Two strictly correlated electrons in an exponential cloud with a dome-shaped core

In continuous three-dimensional space, two electrons have a density ρ that is the sum of a part ∝ (1 − r²/4) for r < 2, holding 1.5, and a part ∝ exp(−0.4r), holding 0.5. Pairs at distance d repel with w = 1/d. V is the least mean repulsion of any plan, a joint distribution of the two positions with density ρ.

Bounds on the repulsion are rounded outwards (lower ones down, upper ones up). Gaps come from the printed numbers.

The distance is at most r₁ + r₂, with equality on opposite sides of the centre. Its mean is therefore at most ∫rρ = 1.5·1.25 + 0.5·7.5 = 5.625, and as w is falling and convex, V ≥ w(∫rρ) ≥ 0.177. Placing the second electron at −r₁ gives V ≤ ∫ρ/(4r) ≤ 0.377. Convexity also makes it best to match small radii with large ones, since swapping partners brings two distances closer together whenever one pair has both larger radii. With N(r) the mean number within r, the optimal plan has N(r₁) = t and N(r₂) = 2 − t, for t uniform in (0, 1). The two radii meet at r = 1.46.

To bound its energy, cut t into K equal slices. Since w is convex, a pair's mean repulsion in a slice is at least w at its mean distance (Jensen), and at most the chord of w there, drawn across all distances that the positions' ranges allow (w at the least, if they are unbounded). For K = 5, with the chords from unrounded radii:
t | inner radius | outer radius | mean distance | repulsion ≥ | ≤
0 to 0.2 | 0 to 0.774 | 7.76 to ∞ | 0.5743 + 11.69 | 0.0815 | 0.1289
0.2 to 0.4 | 0.774 to 0.998 | 3.84 to 7.76 | 0.893 + 5.74 | 0.1507 | 0.1668
0.4 to 0.6 | 0.998 to 1.17 | 1.77 to 3.84 | 1.0855 + 2.2922 | 0.2960 | 0.3171
0.6 to 0.8 | 1.17 to 1.32 | 1.60 to 1.77 | 1.2434 + 1.6845 | 0.3415 | 0.3426
0.8 to 1 | 1.32 to 1.46 | 1.46 to 1.60 | 1.3874 + 1.5294 | 0.3428 | 0.3437

Averaging over the slices, with the last upper bound standing for V in gap/V:
K | V ≥ | V ≤ | gap/V | time
1 | 0.177 | 0.686 | 207% | <0.01 s
2 | 0.230 | 0.436 | 84% | <0.01 s
5 | 0.24250 | 0.25982 | 7.0% | <0.01 s
20 | 0.24563 | 0.24726 | 0.66% | 0.02 s
100 | 0.245940 | 0.246063 | 0.050% | 0.1 s
500 | 0.2459581 | 0.2459701 | 0.0049% | 0.6 s

The dual certificate is the Kantorovich potential u, with u′(r) = w′(r + f), where f is the partner's radius, and u(∞) = 0. Then u(r₁) + u(r₂) − w(d) is greatest on the plan, where it equals 0.461, so V = ∫ρu − 0.461. Uncertified values:
r | N(r) | f | w(r + f) | u(r) | u(f)
0.28 | 0.010 | 18.7 | 0.053 | 0.460 | 0.053
0.48 | 0.051 | 13.3 | 0.073 | 0.460 | 0.074
0.7 | 0.150 | 9.03 | 0.103 | 0.458 | 0.106
0.9 | 0.303 | 5.65 | 0.153 | 0.455 | 0.159
1 | 0.402 | 3.79 | 0.209 | 0.452 | 0.218
1.2 | 0.641 | 1.73 | 0.341 | 0.432 | 0.370
1.3 | 0.777 | 1.62 | 0.342 | 0.420 | 0.383
1.4 | 0.918 | 1.516 | 0.343 | 0.409 | 0.395
1.5 | 1.060 | 1.416 | 0.343 | 0.397 | 0.407
1.7 | 1.321 | 1.23 | 0.341 | 0.373 | 0.429
3.8 | 1.598 | 1.00 | 0.208 | 0.218 | 0.452
9 | 1.849 | 0.702 | 0.103 | 0.106 | 0.458